Order of two Bloch levels at Γ in a rectangular lattice with plane group p2mg

A particle in the infinite continuum has H = −∇² + V, with

V = −0.8 C₁ − 0.6 C₂
C₁ = cos y
C₂ = sin x sin y

The coordinates are the phases bᵢ·r of the cell's reciprocal basis, so ∇² = ∂x² + 1.5∂y², with energies in units of ħ²b₁²/2m. Reciprocal vectors G = (h, j) have integer entries, and |G|² = h² + 1.5j².

At Bloch vector k = (0, 0), sector A is even under (x, y) → (−x, −y), and odd under (−x + π, y). Sector B is even under (−x + π, y), and odd under (−x, −y). Bound their lowest levels, E_A and E_B, and Δ = E_B − E_A.

Bounds are rounded outwards (lower ones down, upper ones up). Percentages and bounds on Δ come from the printed numbers.

Term by term V ≥ −(0.8×1 + 0.6×1) = −1.4, and subdividing the cell proves V ≥ v = −1.01.

Sector A has symmetrized waves of kinetic energy 1, 2.5, 5.5, …, of which five are needed.

function | kinetic energy t | mean square
f₁ = cos x | 1 | 1/2
f₂ = cos x cos y | 2.5 | 1/4
f₃ = sin 2x sin y | 5.5 | 1/4
f₄ = cos x cos 2y | 7 | 1/4
f₅ = sin 2x sin 2y | 10 | 1/4

C₁f₁ = f₂
C₂f₁ = (1/2) f₃
Vf₁ = −0.8 f₂ − 0.3 f₃
C₁f₂ = (1/2) f₁ + (1/2) f₄
C₂f₂ = (1/4) f₅
Vf₂ = −0.4 f₁ − 0.4 f₄ − 0.15 f₅

So f₁ has energy θ = 1, and squared couplings (after normalization) w₂ = 0.8²/2 = 0.32 and w₃ = 0.3²/2 = 0.045. Orthogonal to f₁ and f₂, H ≥ t + v ≥ 5.5 − 1.01 = 4.49. So E = 0.796 is a lower bound if the Schur complement of H − E on f₁ and f₂ is nonnegative. Each other function lowers that by at most the product of its couplings over t + v − E, which leaves 1/2 × [[a, b], [b, c]], with
a = 0.204 − 0.045/3.694 ≥ 0.1918
c = 0.852 − 0.08/5.194 − 0.01125/8.194 ≥ 0.8352
b = −0.4
As a > 0 and ac ≥ b², E_A ≥ 0.796. From above, f₁ + u f₂ has energy (1 − 0.8 u + 1.25 u²)/(1 + 0.5 u²), and u = 0.47 gives E_A ≤ 0.811.

Sector B starts at t = 1, 1.5, 2.5, …, of which seven are needed.

function | t | mean square
g₁ = sin x | 1 | 1/2
g₂ = sin y | 1.5 | 1/2
g₃ = sin x cos y | 2.5 | 1/4
g₄ = cos 2x sin y | 5.5 | 1/4
g₅ = sin 2y | 6 | 1/2
g₆ = sin x cos 2y | 7 | 1/4
g₇ = cos 2x sin 2y | 10 | 1/4

C₁g₁ = g₃
C₂g₁ = (1/2) g₂ − (1/2) g₄
Vg₁ = −0.3 g₂ − 0.8 g₃ + 0.3 g₄
C₁g₃ = (1/2) g₁ + (1/2) g₆
C₂g₃ = (1/4) g₅ − (1/4) g₇
Vg₃ = −0.4 g₁ − 0.15 g₅ − 0.4 g₆ + 0.15 g₇

Here θ = 1, and w₂ = 0.3² = 0.09, w₃ = 0.8²/2 = 0.32 and w₄ = 0.3²/2 = 0.045. Keeping g₁ and g₃, with E = 0.317 below 1.5 − 1.01:
a = 0.683 − 0.09/0.173 − 0.045/4.173 ≥ 0.1519
c = 1.0915 − 0.0225/4.673 − 0.08/5.673 − 0.01125/8.673 ≥ 1.0712
b = −0.4
As a > 0 and ac ≥ b², E_B ≥ 0.317. From above, g₁ + u g₃ has energy (1 − 0.8 u + 1.25 u²)/(1 + 0.5 u²), and u = 0.47 gives E_B ≤ 0.811.

So far −0.494 ≤ Δ ≤ 0.015, which leaves the order open. Now let P project on a sector's n functions of least kinetic energy, listed above or not. Ritz's upper bound ignores the rest. Schur's lower bound keeps the couplings to them, but lowers V to −1.01 among them. Aronszajn's lowers W = V + 1.01 ≥ 0 to WP(PWP)⁻¹PW, and also bounds the second level, which Temple's inequality needs.

sector | n | Ritz (upper) | Schur | Aronszajn | Temple | (upper − best lower)/splitting | time
A | 1 | 1.00 | 0.62 | 0.70 | 0.66 | 281% | 3 ms
A | 3 | 0.8020 | 0.7986 | 0.7987 | 0.7918 | 3.1% | 3 ms
A | 7 | 0.7991505 | 0.7991416 | 0.7991417 | 0.7990853 | 0.0082% | 3 ms
A | 16 | 0.79914225 | 0.79914224 | 0.79914224 | 0.79914222 | 9.4×10⁻⁶% | 4 ms
B | 1 | 1.00 | 0.28 | 0.40 | no bound | 562% | 3 ms
B | 3 | 0.708 | 0.688 | 0.689 | 0.614 | 18% | 3 ms
B | 7 | 0.69276 | 0.69231 | 0.69232 | 0.68841 | 0.41% | 3 ms
B | 16 | 0.69235666 | 0.69235663 | 0.69235663 | 0.69235617 | 2.8×10⁻⁵% | 4 ms

Hence −0.10678562 ≤ Δ ≤ −0.10678558, and B is lower. Among all the levels at this k (uncertified), E_A is band 3 and E_B is band 2.

First-order perturbation theory gives Δ = 0, missing the splitting. Second order gives 1 − 0.32/1.5 − 0.045/4.5 ≈ 0.7767 for A, which is provably too low, by about 21% of |Δ|. For B it gives 1 − 0.09/0.5 − 0.32/1.5 − 0.045/4.5 ≈ 0.5967, which is provably too low, by about 90% of |Δ|.

Against E_A ≈ 0.799142247 (from a more precise calculation), at n = 7 the Ritz value, 0.799150476, is 0.000008229 too high and the Schur bound, 0.799141607, is 0.000000640 too low. The omitted part of the state has mean kinetic energy 15 and mean potential 0.03 (uncertified), where the bound assumes −1.01. Giving every omitted function the least of their kinetic energies, 14.5, makes the Schur bound 0.799140948, which multiplies its error by 2.0. Using the floor −1.4 instead makes the Schur bound 0.799141343, which multiplies its error by 1.4.